Stability against breakup of charges (+1, −2, +2, −1) of masses (10, 10, 1, 1) in a plane

Four point charges move in a continuous plane, with H = Σ pᵢ²/2mᵢ + Σᵢ<ⱼ qᵢqⱼ/rᵢⱼ and ħ = 1. Particles 1 to 4 have charges +1, −2, +2, −1 and masses 10, 10, 1, 1. E is the bottom of the spectrum, at zero total momentum. Labels such as 12 name groups of particles. Is there a bound state, and by how much?

All bounds are rounded outwards (lower ones down, upper ones up), with T and the required −V rounded up. Percentages come from the printed numbers and, except the first trial function's, are rounded down.

By the HVZ theorem the continuum starts at the lowest breakup into two fragments. A trial energy proves binding only against lower bounds on those. A fragment with no attraction counts as 0, and a pair with attraction −g/r and ν = 1/mᵢ + 1/mⱼ has −2g²/ν. Triples are bounded below by a verified local energy (Barta) or by their pairs. Upper bounds come from Gaussians or from their own breakups. Rounded outwards:
12: g = 2, ν = 0.2, energy −40
14: g = 1, ν = 1.1, energy [−1.819, −1.818]
23: g = 4, ν = 1.1, energy [−29.091, −29.090]
34: g = 2, ν = 2, energy −4
123: [−49.386, −49.146], at least 22% below its pair 12
124: [−40.060, −40.000], not shown to be below its pair 12
134: [−4.006, −4.000], not shown to be below its pair 34
234: [−29.173, −29.090], not shown to be below its pair 23

The breakups are:
fragments | their charges | energy
123 + 4 | +1, −1 | [−49.386, −49.146]
12 + 34 | −1, +1 | −44
124 + 3 | −2, +2 | [−40.060, −40.000]
14 + 23 | 0, 0 | [−30.910, −30.908]
234 + 1 | −1, +1 | [−29.173, −29.090]
134 + 2 | +2, −2 | [−4.006, −4.000]
13 + 24 | +3, −3 | 0
The lowest is 123 + 4. If the lowest breakup has oppositely charged fragments, their 1/r tail binds them. So it's enough to get below the breakups whose fragments aren't oppositely charged, which lie at or above −30.910 (14 + 23). The fragments 123 + 4 already do, so the system is bound whatever a trial function gives.

A first trial function is exp(−Σ aᵢⱼrᵢⱼ²), with a₁₂ = 150, a₁₄ = 0.56, a₂₃ = 5.7, a₃₄ = 0.33 and the rest zero. Its kinetic energy is Σaν ≈ (150 × 0.2 + 0.56 × 1.1 + 5.7 × 1.1 + 0.33 × 2) ≈ 37.5. Each ⟨1/r⟩ is √(2π/Ω), where Ω is the pair's resistance in a network of conductances aᵢⱼ: Ω₁₂ = 0.006658, Ω₁₃ = 0.1755, Ω₁₄ = 1.148, Ω₂₃ = 0.1693, Ω₂₄ = 1.150, Ω₃₄ = 1.193. The potential energy is −2 × 30.72 + 2 × 5.983 − 2.339 − 4 × 6.092 + 2 × 2.337 − 2 × 2.295 ≈ −76.1. The total, about −38.6, is 22% short of −49.386.

Sums of such Gaussians, with every aᵢⱼ locally optimized as a random search adds terms, under a growing cap on their widths, give in ball arithmetic the upper bounds U. Margins are relative, and rounded down.
Gaussians | U | margin below −49.386 | below −49.146 (no proof) | seconds
1 | −38.6 | −21.9% | −21.5% | 0.03
3 | −47.0 | −4.84% | −4.37% | 0.1
8 | −49.9 | 1.04% | 1.53% | 0.3
20 | −50.711 | 2.68% | 3.18% | 1.3
60 | −50.924 | 3.11% | 3.61% | 3.5
200 | −50.948 | 3.16% | 3.66% | 13

U first passes −49.386 with eight Gaussians. The system is bound, by at least 1.56. A separate splitting of H into triples gives E ≥ −52.00, so the binding energy is at most 2.86.

In the last trial state (⟨1/r⟩ is rounded so as to raise the energy, and ⟨r⟩ is uncertified):
pairs | qᵢqⱼ | ⟨1/r⟩ | ⟨r⟩ | ⟨r⟩ of the pair alone
12 | −2 | 38.510 | 0.0532 | 0.0500
13 | +2 | 7.6490 | 0.240 | –
14 | −1 | 2.8157 | 0.609 | 0.550
23 | −4 | 9.1025 | 0.232 | 0.138
24 | +2 | 2.7595 | 0.609 | –
34 | −2 | 3.2340 | 0.607 | 0.500
Its potential energy is thus V ≤ −101.89, and its kinetic energy is found to be T ≤ 186.77/m₁ + 195.45/m₂ + 11.274/m₃ + 1.4539/m₄. For other masses the same state, best dilated, gives E ≤ −V²/(4T). That proves binding if it's below each breakup whose fragments don't have opposite charges, since a 1/r tail binds any that do. For example:
change | T | E ≤ | those breakups ≥ | verdict
m₁ × 0.8 | 55.620 | −46.66 | −30.87 (14 + 23) | bound
m₁ × 1.25 | 47.215 | −54.96 | −30.95 (14 + 23) | bound
m₂ × 0.8 | 55.837 | −46.48 | −30.27 (14 + 23) | bound
m₂ × 1.25 | 47.041 | −55.17 | −31.45 (14 + 23) | bound
m₃ × 0.8 | 53.769 | −48.26 | −25.53 (14 + 23) | bound
m₃ × 1.25 | 48.696 | −53.29 | −37.38 (14 + 23) | bound
m₄ × 0.8 | 51.314 | −50.57 | −30.58 (14 + 23) | bound
m₄ × 1.25 | 50.660 | −51.23 | −31.32 (14 + 23) | bound
At the original masses it's enough that −V ≥ 100.33 > √(4 × 50.950 × 49.386). The repulsions add up to at most 20.82 and can only raise thresholds, so they could all be 7.4% stronger.